Three different atoms in a one-dimensional trap

Atoms A, B and C of masses 1, 1 and 2 move on a continuous line, each in a harmonic trap with ħ = ω = 1. Pairs repel by gδ(x − x′), with g(AB) = 5, g(AC) = 3 and g(BC) = 5. E is the third level of odd parity of the internal motion, without the centre of mass's ½.

Bounds are rounded outwards (lower ones down, upper ones up). Gaps come from the printed numbers.

In mass-scaled coordinates this is a plane oscillator, where a pair of reduced mass μ makes a δ line of strength γ = g√μ: 5√(1/2) = 3.5355 for AB, 3√(2/3) = 2.4495 for AC and 5√(2/3) = 4.0825 for BC. Each ordering fills a wedge of angle φ, with cos²φ = (1/2) × (2/3)/1² = 1/3 (54.736°) for BAC, cos²φ = (1/2) × (2/3)/1² = 1/3 (54.736°) for ABC and cos²φ = (2/3) × (2/3)/2² = 1/9 (70.529°) for ACB. Free levels are 2, 2, 4, 4, 4, 4, 6, 6, …, and hard cores on all three pairs give 1 + 180°/54.736° in ABC, so 4 ≤ E ≤ 4.289.

Weinstein weakens each line by letting it act on only n Hermite modes. With G their free resolvent, each negative eigenvalue of 1/γ + G(ε) is a level lifted above ε. One mode for each line lifts this level by less than 0.01.

Rayleigh–Ritz with polynomials in each wedge's polar coordinates gives upper bounds. Gaps are relative to the shift from 4, about 0.113.
n | trial functions | lower | upper | gap | time
1 | hard cores | 4.00 | 4.29 | 257% | 60 ms
2 | 18 | 4.11 | 4.27 | 142% | 70 ms
4 | 60 | 4.112783 | 4.112852 | 0.061% | 80 ms
8 | 126 | 4.1128125 | 4.1128153 | 0.0025% | 0.11 s
16 | 270 | 4.11281486 | 4.11281518 | 0.00028% | 0.22 s
So 4.11281486 ≤ E ≤ 4.11281518. Eight modes give 4.110 without AB (whose trial ⟨V⟩ is 0.002), 4.052 without AC (whose trial ⟨V⟩ is 0.039) and 4.039 without BC (whose trial ⟨V⟩ is 0.037).

The same methods enclose the other low levels of this symmetry.
level | free | bounds (lower at n = 8) | all cores hard
lowest | 2 | [3.048344, 3.048383] | 1 + 180°/70.529° ≈ 3.552 in ACB
second | 2 | [3.500195, 3.500280] | 1 + 180°/54.736° ≈ 4.289 in BAC
fourth | 4 | [4.96870, 4.96884] | 3 + 180°/70.529° ≈ 5.552 in ACB
fifth | 4 | [5.39008, 5.39043] | 1 + 360°/70.529° ≈ 6.104 in ACB
sixth | 4 | [5.504953, 5.504984] | 3 + 180°/54.736° ≈ 6.289 in BAC

Scaling all couplings:
g(AB), g(AC), g(BC) | lower at n = 16 | upper
0.5, 0.3, 0.5 | 4.0145843 | 4.0145844
2.5, 1.5, 2.5 | 4.0656156 | 4.0656158
10, 6, 10 | 4.1689862 | 4.1689870
50, 30, 50 | 4.2568670 | 4.2568682